Gap of a frustration-free condensate with 3 modes

N bosons with annihilators a, b, c have the Hamiltonian H/N, where H = B₁†B₁ + B₂†B₂ and
B₁ = a² − 4b²
B₂ = ac − 2bc
Bound the least nonzero level Δ as N → ∞.

All bounds are rounded outwards (lower ones down, upper ones up). The percentage width comes from the printed bounds.

H is a sum of positive terms hᵢⱼ, one for each pair of particles. On monomials in the creation operators it acts by differentiation, and is an integer matrix. It conserves n(c). Two particles: H = [[2,−8], [−8,32]] on a²,b²; H = [[1,−2], [−2,4]] on ac,bc; and H = 0 on any other pair. So a pair term has norm 34.

Upper bounds. A condensate φ on which every B vanishes has zero energy. Move one boson to an eigenvector of the weighted sum of ∇B∇Bᵀ/|φ|². That state is an eigenstate of H/N up to an error of order 1/√N, so each nonzero eigenvalue x is at least Δ. A search for condensates with low x gave these examples. By amplitudes a:b:c,
0:0:1 has [[1,−2,0], [−2,4,0], [0,0,0]], x²(x − 5) = 0, so Δ ≤ 5.
2:−1:0 has [[16,32,0], [32,64,0], [0,0,16]]/5, x(5x − 16)(x − 16) = 0, so Δ ≤ 16/5.
2:1:6 has [[52,−104,0], [−104,208,0], [0,0,0]]/41, x²(41x − 260) = 0, so Δ ≤ 260/41.
2:1:1 has [[17,−34,0], [−34,68,0], [0,0,0]]/6, x²(6x − 85) = 0, so Δ ≤ 85/6.
2:1:2 has [[20,−40,0], [−40,80,0], [0,0,0]]/9, x²(9x − 100) = 0, so Δ ≤ 100/9.

Lower bounds. H² sums products of pair terms that coincide (≥ 0), share one particle (T) or are disjoint (R ≥ 0). If T + tR ≥ κH for n particles and some fixed t, averaging over the n-subsets of N particles gives T + tR(n − 3)/(N − 3) ≥ κH(N − 2)/(n − 2). For large N the left side is at most H², so Δ ≥ κ/(n − 2). For n = 3, κ is the least generalized eigenvalue away from the zero mode. On the classes of connected states on which H acts:
a³,ab²: H = [[6,−8], [−24,32]], T = [[24,−32], [−96,128]], κ = 4
a²b,b³: H = [[2,−24], [−8,96]], T = [[128,−1536], [−512,6144]], κ = 64
a²c,abc,b²c: H = [[4,−2,−8], [−4,5,−4], [−8,−2,40]], T = [[10,8,−72], [16,16,−128], [−72,−64,544]], 6κ² − 89κ + 16 = 0, κ = (89 − √7537)/12
ac²,bc²: H = [[2,−4], [−4,8]], T = [[10,−20], [−20,40]], κ = 5
So Δ ≥ 0.182.
For n = 4, t = 1, κ is the least generalized eigenvalue away from the zero mode. On the classes of connected states on which H acts:
a⁴,a²b²,b⁴: H = [[12,−8,0], [−48,34,−48], [0,−8,192]], T + R = [[120,−96,384], [−576,768,−9216], [384,−1536,30720]], κ² − 170κ + 1536 = 0, κ = 85 − √5689
a³b,ab³: H = [[6,−24], [−24,96]], T + R = [[408,−1632], [−1632,6528]], κ = 68
a³c,a²bc,ab²c,b³c: H = [[9,−2,−8,0], [−6,8,−4,−24], [−24,−4,41,−6], [0,−8,−2,108]], T + R = [[66,8,−120,96], [24,186,−80,−1944], [−360,−80,768,−768], [96,−648,−256,8544]], 66κ³ − 6631κ² + 113678κ − 213952 = 0, κ = 2.145
a²c²,abc²,b²c²: H = [[6,−4,−8], [−8,10,−8], [−8,−4,48]], T + R = [[44,−12,−128], [−24,114,−360], [−128,−180,1232]], 7κ² − 233κ + 1182 = 0, κ = 6.244
ac³,bc³: H = [[3,−6], [−6,12]], T + R = [[30,−60], [−60,120]], κ = 10
So Δ ≥ 1.07.

Lower bounds on Δ as n grows. Knabe's version uses only the n-particle gap ε and the pair term's norm, and the other columns are κ/(n − 2):
n | largest matrix | gap ε of H ≥ | Knabe (ε − 34)/(n − 2) | t = 0 | t = 1 | t = 100 | seconds
3 | 3 | 7.172 | none | 0.182 | 0.182 | 0.182 | 0.02
4 | 4 | 9.726 | none | 0.814 | 1.07 | 2.43 | 0.03
5 | 5 | 12.56 | none | 1.23 | 1.70 | 2.99 | 0.03
7 | 7 | 18.72 | none | 1.75 | 2.43 | 3.169 | 0.05
10 | 10 | 28.33 | none | 2.03 | 2.82 | 3.1902 | 0.07
15 | 15 | 44.37 | 0.797 | 2.24 | 3.00 | 3.1946 | 0.1
25 | 25 | 76.4 | 1.84 | 2.43 | 3.09 | 3.1970 | 0.2

So 3.1970 ≤ Δ ≤ 16/5, a width of 0.094% of the upper bound. A worst state (uncertified) at n = 25, t = 100 has mean composition 77:19:4%, against 80:20:0% for the best condensate above.